A Delsarte–Yudin test of an eigenspace embedding of the point graph of a generalized quadrangle of order (3, 9) as a ground state of 1/r² on S²⁰

N = 112 classical particles lie on the unit sphere in ℝ²¹, and r is the chord between two. The energy E sums 1/r² over all 6216 pairs, and E₀ is its minimum. The candidate is the vertices of the point graph of a generalized quadrangle of order (3, 9), which is distance-regular with intersection array {30, 27; 1, 10}, projected on the eigenspace −10 of its adjacency matrix and normalized.

The bounds from lower degrees are rounded down.

A vertex has 30, 81 others at graph distances 1, 2. The eigenvalue equation for the inner products t_i at distance i reads 30t₁ = −10, 1 + 2t₁ + 27t₂ = −10t₁, so they are −1/3, 1/9. Their squares sum to 16/3 over all vertices, which confirms the dimension 112/(16/3) = 21.

With t = x·y = 1 − r²/2, a pair has f(t) = 1/(2 − 2t). The zonal polynomials of S²⁰ are P₁ = t, P₂ = (21t² − 1)/20, P₃ = (23t³ − 3t)/20, P₄ = (575t⁴ − 138t² + 3)/440, … Decimals are calculated from unrounded values, and then rounded.
t | partners n | f | P₂ | P₃ | P₄
−1/3 | 30 | 3/8 | 1/15 | 1/135 | −53/4455
1/9 | 81 | 9/16 | −1/27 | −11/729 | 227/72171
So E/N = ½ Σ n f = 909/32. The candidate's structure factors S_k = 1 + Σ n P_k are S₁ = 0, S₂ = 0, S₃ = 0, S₄ = 800/891, so it's a 3-design. Any configuration's S_k are sums of squares, and for h = Σ c_k P_k,
2E/N = 112c₀ − h(1) + Σ n (f − h) + Σ_(k≥1) c_k S_k.
A bound needs h ≤ f and c₁, c₂, … ≥ 0.

Equality needs h to touch f at each of the candidate's values of t, tangentially. That takes degree 3, which the design's strength covers. The divided differences of f at −1/3, −1/3, 1/9, 1/9 are
order 0: 3/8, 3/8, 9/16, 9/16
order 1: 9/32, 27/64, 81/128
order 2: 81/256, 243/512
order 3: 729/2048
Newton's products expand as
t + 1/3 = 1/3 + P₁
(t + 1/3)² = 10/63 + (2/3) P₁ + (20/21) P₂
(t + 1/3)²(t − 1/9) = 8/567 + (104/621) P₁ + (100/189) P₂ + (20/23) P₃
So h = 939/1792 + (3249/5888) P₁ + (1755/3584) P₂ + (3645/11776) P₃. The slack f − h = (729/2048)(t + 1/3)²(t − 1/9)²/(1 − t) is nonnegative on [−1, 1).

Hence E₀/N ≥ (112c₀ − h(1))/2 = (112 × 939/1792 − 15/8)/2. Both slack sums vanish exactly on the candidate, so it is a ground state, and E₀/N = 28.406250 exactly. Newton's products have no negative coefficient on P₁, P₂, …, so the proof works for every f with nonnegative derivatives: the candidate is universally optimal in Cohn and Kumar's sense.

Lower degrees give 27.50 (degree 1, contacts at −0.009) and 28.05 (degree 2, contacts at −1, 0.03).